Ising model on the square lattice of alternating rows, with J₁, J₁′, J₁″, J₂, J₃ and J₃′

The infinite square lattice of alternating rows consists of the integer points (x, y), of type A for even y and B for odd y, with metric R² = x² + y². Each site has a spin σ = ±1, and H = Σ J σᵢσⱼ, counting each pair once, with couplings labelled by symmetry class.

class | R² | example | pairs per site
1 | 1 | (0,0) to (0,1), A–B | 1
1′ | 1 | (0,0) to (1,0), A–A | 1/2
1″ | 1 | (0,1) to (1,1), B–B | 1/2
2 | 2 | (0,0) to (1,1), A–B | 2
3 | 4 | (0,0) to (0,2), A–A, ends share 1 class-1 neighbour | 1/2
3′ | 4 | (0,0) to (2,0), A–A, ends share no class-1 neighbours | 1/2

Bound the ground-state energy per site, E₀, for (J₁, J₁′, J₁″, J₂, J₃, J₃′) = (−4, 1, −2, 2, 2, 4), (3, −1, 2, 2, 1, 1), (3, −2, 2, −1, 3, 3) and (−3, 3, −2, 3, 2, 1).

With spatial averages C = ⟨σᵢσⱼ⟩, the energy per site is E = J₁C₁ + (1/2)J₁′C₁′ + (1/2)J₁″C₁″ + 2J₂C₂ + (1/2)J₃C₃ + (1/2)J₃′C₃′. An inequality that holds in every state of a small cluster can be averaged over all the cluster's symmetry images. That makes it a linear constraint on these moments in any configuration, periodic or not. Below, a, b, c, … are the values on a cluster's sites, in order, and brackets give the classes of their pairs. Each step adds a constraint that the last optimum violates, and minimizes E again. The steps were picked from a wider search, with the final certificate known.

For (−4, 1, −2, 2, 2, 4), E = −4C₁ + (1/2)C₁′ − C₁″ + 4C₂ + C₃ + 2C₃′. Term by term, E ≥ −25/2 at the moments (C₁, C₁′, C₁″, C₂, C₃, C₃′) = (1, −1, 1, −1, −1, −1).
On the right triangle a (0,0), b (2,0), c (1,1) [ac, bc in class 2; ab in 3′], ⟨(a+b+c)²⟩ = 3 + 4C₂ + 2C₃′ ≥ 1, as the sum is odd, so L₁ = 1 + 2C₂ + C₃′ ≥ 0. It was −2 at the last optimum; now linear programming gives E ≥ −17/2 at (1, −1, 1, −1, −1, 1).
On the straight row a (0,0), b (0,1), c (0,2) [ab, bc in 1; ac in 3], (a−b+c)² ≥ 1 gives L₂ = 1 − 2C₁ + C₃ ≥ 0. It was −2; now E ≥ −13/2 at (1, −1, 1, −1, 1, 1).
On (0,0), (0,1), (1,1) [ab in 1; bc in 1″; ac in 2], (a−b+c)² ≥ 1 gives L₃ = 1 − C₁ − C₁″ + C₂ ≥ 0. It was −2; now E ≥ −11/2 at (1, −1, 0, 0, 1, −1).
On (0,0), (1,0), (0,1) [ac in 1; ab in 1′; bc in 2], (a+b−c)² ≥ 1 gives L₄ = 1 − C₁ + C₁′ − C₂ ≥ 0. It was −1; now E ≥ −5 at (1, 0, 0, 0, 1, −1).
The certificate is E + 5 = (7/4)L₁ + L₂ + L₃ + (1/2)L₄ + (1/2)(1 − C₁) + (1/4)(1 + C₃′), in which no term is negative. From above, a search of periodic cells suggests σ = −1 only where x ≡ 0, 1 mod 4 (8-site cell). Per cell 0 of 8, 2 of 4, 2 of 4, 8 of 16, 0 of 4 and 4 of 4 pairs are antiparallel, which matches the optimum, so E₀ = −5.
Relative to the ordering energy (a uniformly random configuration’s energy minus this one’s), 5, the gap went 150%, 70%, 30%, 10%, 0, and dropping one constraint reopens it to 70% (L₁), 40% (L₂), 30% (L₃) or 10% (L₄). For general couplings the multipliers are (J₁′ + J₁″ + 4J₂)/4 on L₁, J₃/2 on L₂, −J₁″/2 on L₃, J₁′/2 on L₄, (J₁″ − 2J₁ − J₁′ − 2J₃)/2 on (1 − C₁) and (2J₃′ − J₁′ − J₁″ − 4J₂)/4 on (1 + C₃′). Varying J₂ alone, the proof holds for 1/4 ≤ J₂ ≤ 9/4. Above 9/4 the structure is beaten by σ = −1 only where x ≡ 0 mod 2 (4-site cell), with moments (1, −1, −1, −1, 1, 1).

For (3, −1, 2, 2, 1, 1), E = 3C₁ − (1/2)C₁′ + C₁″ + 4C₂ + (1/2)C₃ + (1/2)C₃′. With L₁ to L₄, E ≥ −17/2 at (−1, 1, −1, −1, −1, 1).
On the sites of L₃, (a+b+c)² ≥ 1 gives L₅ = 1 + C₁ + C₁″ + C₂ ≥ 0. It was −2; now E ≥ −13/2 at (−1, 1, 1, −1, −1, 1).
On (0,0), (1,1), (0,2) [ab, bc in 2; ac in 3], (a+b+c)² ≥ 1 gives L₆ = 1 + 2C₂ + C₃ ≥ 0. It was −2; now E ≥ −11/2 at (−1, 1, 1, −1, 1, 1).
The certificate is E + 11/2 = (1/2)L₁ + L₅ + (1/2)L₆ + 2(1 + C₁) + (1/2)(1 − C₁′) + (1 + C₂). Take σ = −1 on type A and σ = +1 on type B. Per cell 2 of 2, 0 of 1, 0 of 1, 4 of 4, 0 of 1 and 0 of 1 pairs are antiparallel, which matches the optimum, so E₀ = −11/2.
Relative to the ordering energy, 11/2, the gap went 55%, 18%, 0, and dropping one constraint reopens it to 18% (L₁), 36% (L₅) or 18% (L₆). As C₃ = 1 + L₆ − 2(1 + C₂), and C₃ ≤ 1 always, any configuration within ε of E₀ has 1 − 2ε ≤ C₃ ≤ 1.

For (3, −2, 2, −1, 3, 3), E = 3C₁ − C₁′ + C₁″ − 2C₂ + (3/2)C₃ + (3/2)C₃′. With L₁ to L₆, E ≥ −10 at (−1, 1, −1, 1, −1, −1).
On the sites of L₂, (a+b+c)² ≥ 1 gives L₇ = 1 + 2C₁ + C₃ ≥ 0. It was −2; now E ≥ −7 at (−1, 1, −1, 1, 1, −1).
On the sites of L₁, (a+b−c)² ≥ 1 gives L₈ = 1 − 2C₂ + C₃′ ≥ 0. It was −2; now E ≥ −5 at (0, 1, −1, 0, −1, −1).
On (0,0), (1,0), (2,0) [ab, bc in 1′; ac in 3′], (a−b+c)² ≥ 1 gives L₉ = 1 − 2C₁′ + C₃′ ≥ 0. It was −2; now E ≥ −4 at (−1, 1, −1, 1, 1, 1).
The certificate is E + 4 = (3/2)L₇ + L₈ + (1/2)L₉ + (1 + C₁″). Take σ = −1 only at (0,0), (1,0), (0,1), (0,3), with periods (2,2), (2,−2) (8-site cell). Per cell 4 of 8, 2 of 4, 4 of 4, 8 of 16, 4 of 4 and 4 of 4 pairs are antiparallel, and the moments are (0, 0, −1, 0, −1, −1), so E₀ = −4.
Relative to the ordering energy, 4, the gap went 150%, 75%, 25%, 0, and dropping one constraint reopens it to 75% (L₇), 50% (L₈) or 25% (L₉). The simpler choice of σ = −1 only where x + y ≡ 0 mod 2 (4-site cell) has moments (−1, −1, −1, 1, 1, 1), so the certificate's nonzero term is L₉ = 4, and it lies (1/2)·4 = 2 above the lower bound.

For (−3, 3, −2, 3, 2, 1), E = −3C₁ + (3/2)C₁′ − C₁″ + 6C₂ + C₃ + (1/2)C₃′. With L₁ to L₉, E ≥ −8 at (1, −1, −1, −1, 1, 1).
The certificate is E + 8 = (1/2)L₁ + L₂ + L₃ + (3/2)(1 + C₁′) + 4(1 + C₂). Take σ = −1 only where x ≡ 0 mod 2 (4-site cell). Per cell 0 of 4, 2 of 2, 2 of 2, 8 of 8, 0 of 2 and 0 of 2 pairs are antiparallel, which matches the optimum, so E₀ = −8.
Relative to the ordering energy, 8, dropping one constraint reopens the gap to 13% (L₁) or 25% (L₃). Dropping just L₂ costs nothing. For general couplings the multipliers are J₃′/2 on L₁, J₃/2 on L₂, −J₁″/2 on L₃, (J₁″ − 2J₁ − 2J₃)/2 on (1 − C₁), J₁′/2 on (1 + C₁′) and (J₁″ + 4J₂ − 2J₃′)/2 on (1 + C₂). Varying J₁′ alone, the proof holds for J₁′ ≥ 0.

The searches whose results were kept took 0.3 s.